Closed-walk bounds for the Kitaev model on the square-octagon lattice, K = (2, 3)

Spins 1/2, with their three Pauli matrices Γ, sit on the infinite square-octagon lattice (4.8²). Its 2D cell has four sites (A1 to A4), and A4(0,−1) is A4 shifted by (0,−1) cells. Each cell's six bonds form two symmetry classes:
class 1, K₁ = 2: A1–A2, A1–A3, A2–A4, A3–A4 (making squares)
class 2, K₂ = 3: A1–A4(0,−1), A2–A3(1,0) (making dimers)
A site uses a different Γ for each of its bonds in H = Σ K ΓᵢΓⱼ. Bound the ground-state energy per site, e, without assuming a flux sector.

Bounds are rounded outwards (lower ones down, upper ones up), and any percentage after “over” down. Gaps come from the printed bounds.

Kitaev's mapping turns H into free Majorana fermions with conserved bond signs uᵢⱼ = −uⱼᵢ = ±1. For the best signs, e = −⟨|ε|⟩/2, averaged over the eigenvalues ε of Mᵢⱼ = iKuᵢⱼ. Row sums show |ε| ≤ 7. The moments μₙ = ⟨εⁿ⟩ count closed walks, and odd loops cancel against their reverses. Let w₁, w₂ be the mean product of iu around these loops, from −1 (π flux) to 1:
w₁: A1–A2–A4–A3, one square a cell
w₂: A1–A2–A3(1,0)–A1(1,0)–A4(1,−1)–A3(1,−1)–A2(0,−1)–A4(0,−1), one octagon a cell
With ΣK² = 17 at A1,
  μ₂ = 17
  μ₄ = 465 + 32w₁
  μ₆ = 14753 + 2496w₁
  μ₈ = 504225 + 139904w₁ + 5184w₂

Cauchy–Schwarz gives e ≥ −√μ₂/2 ≥ −2.0616. An even polynomial that touches t = |ε| from above at 5/2 and 11/2 uses more:
  940775 + 242124t² − 5552t⁴ + 64t⁶ − 901120t = (2t − 5)²(2t − 11)²(311 + 64t + 4t²) ≥ 0.
Averaging gives 901120⟨|ε|⟩ ≤ 3419395 − 17920w₁, which is at most 3437315, at w₁ = −1. So e ≥ −687463/360448 > −1.9073.

For a trial sector, take u = 1 along each bond as listed, but −1 on A1–A2, repeated in every cell. Then w₁ = −1 and w₂ = −1, and this sector has μ₄ = 433 and μ₆ = 12257. Hölder's inequality gives e ≤ −√(μ₂³/μ₄)/2 ≤ −1.6842, and polynomials under |ε| of degree 8, 12, 16, 20 and 60 give −1.8310, −1.8637, −1.8743, −1.8788 and −1.8852. An uncertified band sum is −1.8855.

Any even polynomial above |ε| on [0, 7] bounds e from below once every loop is given its worst flux. A linear program picks one of each degree, and Sturm's theorem checks it. The last two columns describe the uncertified optimum, and like the gap they use the loop relations.
degree | loop types | e ≥ | with loop relations | relative gap to −1.8852 | touches at t | w₁, w₂
2 | 0 | −2.0616 | −2.0616 | 9.4% | 4.1 | –
4 | 1 | −1.9814 | −1.9814 | 5.1% | 3.5, 7.0 | −1
6 | 1 | −1.9054 | −1.9054 | 1.1% | 2.2, 5.4 | −1
8 | 2 | −1.9009 | −1.9009 | 0.83% | 2.1, 5.3, 7.0 | −1, −1
10 | 4 | −1.8941 | −1.8940 | 0.47% | 1.9, 4.2, 5.5 | −0.98, −0.98
12 | 6 | −1.8925 | −1.8925 | 0.39% | 1.8, 3.8, 5.5, 7.0 | −1, −1
14 | 11 | −1.8920 | −1.8898 | 0.24% | 1.6, 3.1, 5.3, 5.9 | −0.98, −0.98
16 | 22 | −1.8920 | −1.8888 | 0.19% | 1.5, 2.8, 5.0, 5.6, 7.0 | −1, −1
18 | 45 | −1.8920 | −1.8880 | 0.15% | 1.4, 2.7, 4.7, 5.5, 6.1 | −1.00, −1.00
20 | 95 | −1.8920 | −1.8874 | 0.12% | 1.3, 2.5, 4.1, 5.3, 5.7, 7.0 | −0.99, −1.00
The 7534 loop relations at degree 20 are among the linear inequalities that follow when two loops' signs fix that of a third.

The best lower bound is the table's entry for degree 20 with loop relations, from a separate polynomial that isn't printed. So −1.8874 ≤ e ≤ −1.8852. At degree 20 with the loop relations, w₁ ≥ −0.86 would force e ≥ −1.8849, so over 93% of those squares have π flux; and w₂ ≥ −0.85 would force e ≥ −1.8849, so over 92% of those octagons have π flux.